Second-order bounds on the C–N midpoint density in CuCN

CuCN is linear, in the order Cu–C–N along z. It has Cu–C = 1.84 Å and C–N = 1.17 Å. Ĥ is the Coulomb Hamiltonian of 8 electrons (34 more are frozen) in 8 orbitals: 10σ² 11σ² 4π⁴ of Hartree–Fock (RHF) in def2-TZVP, and the span of their 4 most occupied MP2 natural virtuals. Its rounded integrals define a finite-basis problem, not the continuum one. Energies are in Eh, with totals counted from E(RHF) = −1731.275 Eh. The Fock levels are 10σ −0.531 (60% on N), 11σ −0.444, 4π −0.411 (54% on N), 5π 0.372 (54% on C), 12σ 0.531 and 13σ 1.135. Percentages are uncertified weights of orbitals on atoms and, below, of vectors in excitations i → a of the RHF determinant (only the largest are listed).

ψ is the lowest of 492 ¹A₁ states (in C₂v), and A is the C–N midpoint density, the density of all electrons halfway between those nuclei (in a₀⁻³). Operators are projected on these states. Enclose ⟨A⟩ in ψ with a width quadratic in the error of the trial states φ: the normalized Møller–Plesset wavefunctions through a given order. A sharp floor under the second level may be used. Bounds are rounded outwards. Widths are taken from the printed bounds; other table entries, intermediate steps and diagnostics use unrounded values.

As exceptions, shares of the width and ratios quoted in the text come from the printed numbers. The bound s on the sine of φ's angle to ψ is rounded up.

The one-electron matrix of A has the rounded eigenvalues 0 (×7), 0.1304, and the frozen electrons add 0.3592. Filling the unrounded ones from either end with 4 pairs gives A₋ = 0.359 ≤ A ≤ A₊ = 0.62. The second ¹A₁ level (98% 4π → 5π), rounded down, is β = 0.306. A verified Cholesky factorization of Ĥ − β plus a rank-one term proves that only ψ lies below it (this step needs the whole matrix, and is not timed below). Let E and a be the means in φ, r = (Ĥ − E)φ, σ = ‖r‖ and f = (A − a)φ. By Temple and Eckart, the sine of φ's angle to ψ is at most s = σ/√(σ² + (β − E)²).

For x ⊥ φ, subtracting [Ĥ, |x⟩⟨φ| − |φ⟩⟨x|] from A leaves ⟨A⟩ unchanged since ψ is an eigenstate (the hypervirial theorem). In φ, the mean becomes a′ = a − 2⟨r, x⟩ and the spread ρ = ‖f − Kx‖, where K is Ĥ − E projected off φ. Splitting ψ along and across φ then puts ⟨A⟩ between a′ ∓ 2sρ + s²(A∓ − a′ ∓ 2σ‖x‖), and solving Kx ≈ f removes the term linear in s.

Order 3 has E = −0.1046 and σ = 0.01573, so s = 0.01573/√(0.01573² + 0.4106²) ≈ 0.0383. It has a = 0.545265, ‖f‖ = 0.08174 and ⟨r, f⟩ = 7.68×10⁻⁵. On f, K has mean 0.89274 and root mean square 0.98369, so the best multiple is x = (0.89274/0.98369²) f = 0.923 f, with ρ = 0.08174×√(1 − (0.89274/0.98369)²) ≈ 0.0343. With x minimizing ρ among m vectors f, Kf, …:
m | ms | ρ | ‖x‖ | a′ | 2sρ | lower | upper
0 | – | 0.0817 | 0 | 0.545265 | 0.00626 | 0.538 | 0.552
1 | 0.5 | 0.0343 | 0.0754 | 0.545124 | 0.00263 | 0.5422 | 0.5479
2 | 2 | 0.0114 | 0.0992 | 0.545090 | 0.000874 | 0.5439 | 0.5461
4 | 4 | 0.00194 | 0.104 | 0.545071 | 0.000149 | 0.54464 | 0.54534
8 | 6 | 0.000166 | 0.104 | 0.545064 | 1.27×10⁻⁵ | 0.54477 | 0.54520
16 | 9 | 1.11×10⁻⁶ | 0.104 | 0.545063 | 8.49×10⁻⁸ | 0.54478 | 0.54518

At m = 8 the bounds are 0.545064 − 1.27×10⁻⁵ − 0.00146×(0.1861 + 0.0033) and 0.545064 + 1.27×10⁻⁵ + 0.00146×(0.0749 + 0.0033). The two terms in ρ are then 5.9% of the width, against 89% at m = 0. The last x is 56% 11σ → 12σ and 33% 10σ → 12σ, and its largest contributions to a′ − a are −8.1×10⁻⁵ (11σ → 12σ), 6.0×10⁻⁵ (10σ → 12σ) and −4.1×10⁻⁵ (11σ 4π² → 5π² 12σ).

Diagonalization gives 0.5450582, from which these errors are counted. Each row uses the first m within 15% of its best width (before clipping to A's range), and the last column divides its width by 0.00181, the distance from RHF's 0.54687 to the uncertified true 0.54506 (A₋ or A₊ marks a bound no better than that):
φ | dimension | σ | s | error of a | of the last a′ | width at m = 0 | m used | lower | upper | relative width
RHF | 1 | 0.439 | 0.821 | 0.0018 | 0.0015 | 0.26 | 4 | A₋ | A₊ | 140
order 1 | 51 | 0.162 | 0.374 | 0.00042 | 0.00021 | 0.17 | 4 | 0.512 | 0.564 | 29
order 2 | 333 | 0.0387 | 0.0941 | 0.00054 | 2.2×10⁻⁵ | 0.034 | 8 | 0.5433 | 0.5459 | 1.4
order 3 | 485 | 0.0157 | 0.0383 | 0.00021 | 5.2×10⁻⁶ | 0.014 | 8 | 0.54477 | 0.54520 | 0.24
order 4 | 492 | 0.00736 | 0.0180 | 9.5×10⁻⁵ | 1.3×10⁻⁶ | 0.0061 | 8 | 0.544993 | 0.545091 | 0.054
order 6 | 492 | 0.00169 | 0.00412 | 2.2×10⁻⁵ | 9.4×10⁻⁸ | 0.0014 | 16 | 0.5450550 | 0.5450596 | 0.0025

From order 1 to order 6, s falls 91-fold, the plain width 120-fold and the corrected one 11000-fold. The RHF value, 0.54687372, is first excluded by order 2, and order 6 proves that correlation in this space lowers ⟨A⟩ by 0.0018141 to 0.0018188 a₀⁻³. Of the uncertified shift, −0.00181, changes of occupation (chiefly 10σ −0.012, 11σ −0.011, 4π −0.108, 5π +0.111 and 13σ +0.013) supply −0.00081. The other −0.00100 is off-diagonal, A_pq times the density matrix, with its largest terms from 10σ–11σ (2×0.0458×(−0.00711) ≈ −0.00065), 11σ–12σ (2×0.0438×(−0.00651) ≈ −0.00057) and 10σ–13σ (2×0.0105×0.0101 ≈ 0.00021).

Changing C–N from 1.17 Å, with new orbitals, order 6 gives:
C–N | RHF | range | s | m | ρ | a′ | lower | upper
1.00 Å | 0.8066 | [0.559, 0.915] | 0.0017 | 16 | 1.8×10⁻⁶ | 0.8039812 | 0.8039805 | 0.8039816
1.30 Å | 0.4095 | [0.251, 0.464] | 0.0079 | 16 | 8.3×10⁻⁷ | 0.407661 | 0.407651 | 0.407665
1.40 Å | 0.3293 | [0.189, 0.376] | 0.013 | 16 | 9.8×10⁻⁷ | 0.327239 | 0.327216 | 0.327248

So ⟨A⟩ falls at each step from 1.00 Å to 1.40 Å.